Two-photon Rabi model: lowest level of a sector

A doublet (σz = ±1, σ₊ = σ₋† = |↑⟩⟨↓|) couples to an untruncated oscillator a. In units of a's quantum,
H = a†a + σz + 0.25(a² + a†²)(σ₊ + σ₋).
Enclose the lowest energy E among the states that H connects to |0,↓⟩ (no quanta).

Bounds are rounded outwards (lower ones down, upper ones up). Gaps, misses and percentage errors come from the printed numbers.

a²σ₊ annihilates |0,↓⟩, and a†²σ₊ and a†²σ₋ alternately generate |0,↓⟩, |2,↑⟩, |4,↓⟩, |6,↑⟩, |8,↓⟩, …. In this chain d(n) = ⟨n|H|n⟩ and β(n) = ⟨n−1|H|n⟩², counting sites from 0.
|4j,↓⟩: d(2j) = 4j − 1, β(2j) = 0.0625(4j)(4j−1).
|4j+2,↑⟩: d(2j+1) = (4j+2) + 1 = 4j + 3, β(2j+1) = 0.0625(4j+2)(4j+1).
Thus d = −1, 3, 3, 7, 7, 11, 11, 15, … and β = 0, 0.125, 0.75, 1.875, 3.5, 5.625, 8.25, 11.375, ….

For any weight q > 0, a link can lower the energy by at most qψ(n)² + (β/q)ψ(n−1)², by a completed square. So H ≥ diag R, with R(n) = d(n) − q(n) − β(n+1)/q(n+1) and q(0) = 0. The weights q(2j) = 0.625(4j) and q(2j+1) = 0.625(4j+2) give
R(2j) = 4j − 1 − 0.625(4j) − 0.1(4j+1) = 1.1j − 1.1,
R(2j+1) = 4j + 3 − 0.625(4j+2) − 0.1(4j+3) = 1.1j + 1.45.
So R = −1.1, 1.45, 0, 2.55, 1.1, … and E ≥ R(0) = −1.1.

Now keep sites 0 to 3 exact. Beyond site 3, R(n) ≥ R(4) = 1.1 ≥ x = −1.0328, so there the pivots of H − x, eliminated inwards by p(n) = d(n) − x − β(n+1)/p(n+1), are at least q(n). From q(4) = 5, rounding down:
p(3): 8.0328 − 3.5/5 → 7.3328
p(2): 4.0328 − 1.875/7.3328 → 3.777
p(1): 4.0328 − 0.75/3.777 → 3.8342
p(0): 0.0328 − 0.125/3.8342 → 0.0001
All are positive, so E ≥ −1.0328. The state ψ = (100, −9, 2) has Σψ² = 10085 and Σdψ² = −10000 + 243 + 12 = −9745, and the links subtract 2(900√0.125 + 18√0.75) ≥ 667.5, so ⟨H⟩ ≤ (−9745 − 667.5)/10085 ≤ −1.0324.

The coupling lowers the level by S = d(0) − E ≈ 0.0326. Each row is a separate certificate, whose pivots keep more digits than the worked ones.
last site kept | lower (pivots) | upper (chain cut there) | gap/S | time
1 | −1.0335 | −1.0310 | 0.077 | 3 ms
2 | −1.03272 | −1.03249 | 0.0071 | 3 ms
3 | −1.0326028 | −1.0325929 | 3.0e-4 | 3 ms
4 | −1.03259966 | −1.03259886 | 2.5e-5 | 3 ms
5 | −1.032599293 | −1.032599251 | 1.3e-6 | 3 ms

The bound −1.1 misses by 207% of S, of which 33% is ⟨R⟩ − R(0) and 67% the dropped squares. Uncertified, ⟨a†a⟩ ≈ 0.0187 and ⟨σz⟩ ≈ −0.983.

Second-order perturbation theory about site 0 gives −1 − 0.125/4 ≈ −1.031250, which is too high by 4.1% of S. Fourth order adds (0.125/4²)(0.125/4 − 0.75/4) ≈ −0.001221, and the sum, −1.032471, is too high by 0.39% of S. Without the odd links (rotating-wave approximation) the lowest level is the unpaired |0,↓⟩, at −1, which is too high by 100% of S.

With the couplings scaled by λ, new round weights, and the miss and S taken from each row's upper bound:
λ | bound from the least R | E | its miss/S
0.25 | −1.00625 | [−1.00196, −1.00195] | 221%
0.5 | −1.02500 | [−1.00790, −1.00789] | 217%
1.5 | −1.1875 | [−1.0784, −1.0783] | 139%